The Neumann gap of a dodecomino

· · A · ·
B · C · ·
D E F G H
I J · K L

With ∂ψ/∂n = 0 on the boundary of these 12 unit squares, the continuum −∇² has λ₁ = 0. Bound λ₂. Does the Payne–Weinberger bound for convex regions survive?

Bounds are rounded outwards (lower ones down, upper ones up). Widths and ratios come from the printed bounds.

Let m be the mean of ψ on a square. Over adjacent pairs, Σ(m − m′)² ≤ ∫|∇ψ|², and the variance within the squares is at most ∫|∇ψ|²/π². Adding the variances between and within them gives 1/λ₂ ≤ 1/a + 1/π², where a is the gap of the squares' graph Laplacian.

Dropping IJ and KL leaves a tree. Join every pair of squares by its path. By Cauchy–Schwarz, 12/a is at most the largest total length of the paths through one link.

link | smaller side | sizes | each side's summed distances to it | total length
EF | BDEIJ | 5, 7 | 6, 11 | 5×7 + 7×6 + 5×11 = 132
FG | GHKL | 4, 8 | 4, 14 | 4×8 + 8×4 + 4×14 = 120
DE | BDI | 3, 9 | 2, 19 | 3×9 + 9×2 + 3×19 = 102
GH | HL | 2, 10 | 1, 23 | 2×10 + 10×1 + 2×23 = 76
CF | AC | 2, 10 | 1, 19 | 2×10 + 10×1 + 2×19 = 68
HL | L | 1, 11 | 0, 33 | 11 + 33 = 44
AC | A | 1, 11 | 0, 29 | 11 + 29 = 40
BD | B | 1, 11 | 0, 29 | 11 + 29 = 40
DI | I | 1, 11 | 0, 29 | 11 + 29 = 40
GK | K | 1, 11 | 0, 25 | 11 + 25 = 36
EJ | J | 1, 11 | 0, 23 | 11 + 23 = 34

So a ≥ 1/11 and λ₂ ≥ 0.0900. The full Laplacian has the diagonal (1, 1, 2, 3, 3, 3, 3, 2, 2, 2, 2, 2). With 0.16 taken off it, the pivots are 0.840, 0.840, 0.650, 1.65, 2.23, 0.853, 1.67, 1.24, 0.893, −1.82, 1.37, 0.0049. Only J's is negative, so a > 0.16 and λ₂ ≥ 0.157. From above, try a bilinear ψ with these corner values:

  ·   ·  −4  −4   ·   ·
 22  23  −4  −3   ·   ·
 22  19   2  −7 −19 −22
 20  17   9 −13 −20 −23
 20  17  16 −20 −21 −23

Summed from A to L, ∫|∇ψ|² = (4 + 46 + 202 + 78 + 1056 + 1612 + 640 + 60 + 54 + 244 + 228 + 40)/6 = 2132/3, ∫ψ² = (508 + 16660 + 400 + 13728 + 5478 + 946 + 8146 + 15906 + 12348 + 7942 + 12426 + 17050)/36 = 55769/18 and ∫ψ = 1. Without its mean, ψ gives λ₂ ≤ 0.230. On triangles of diameter h, Crouzeix–Raviart elements with Liu's correction, and conforming linear ones, give these lower and upper bounds:

h | edges | lower | upper | width/upper | time
1 | 83 | 0.173 | 0.239 | 28% | 10 ms
1/2 | 310 | 0.191 | 0.218 | 12% | 20 ms
1/4 | 1196 | 0.198 | 0.210 | 5.7% | 50 ms
1/8 | 4696 | 0.2018 | 0.2061 | 2.1% | 0.3 s (also bounding λ₃ to λ₆)

The farthest corners are 5 apart across and 3 in height. For a convex region, Payne and Weinberger would give λ₂ ≥ π²/34 = 0.290. Here that is false: it is 1.41 times the upper bound 0.2061, and the bilinear trial state already refutes it.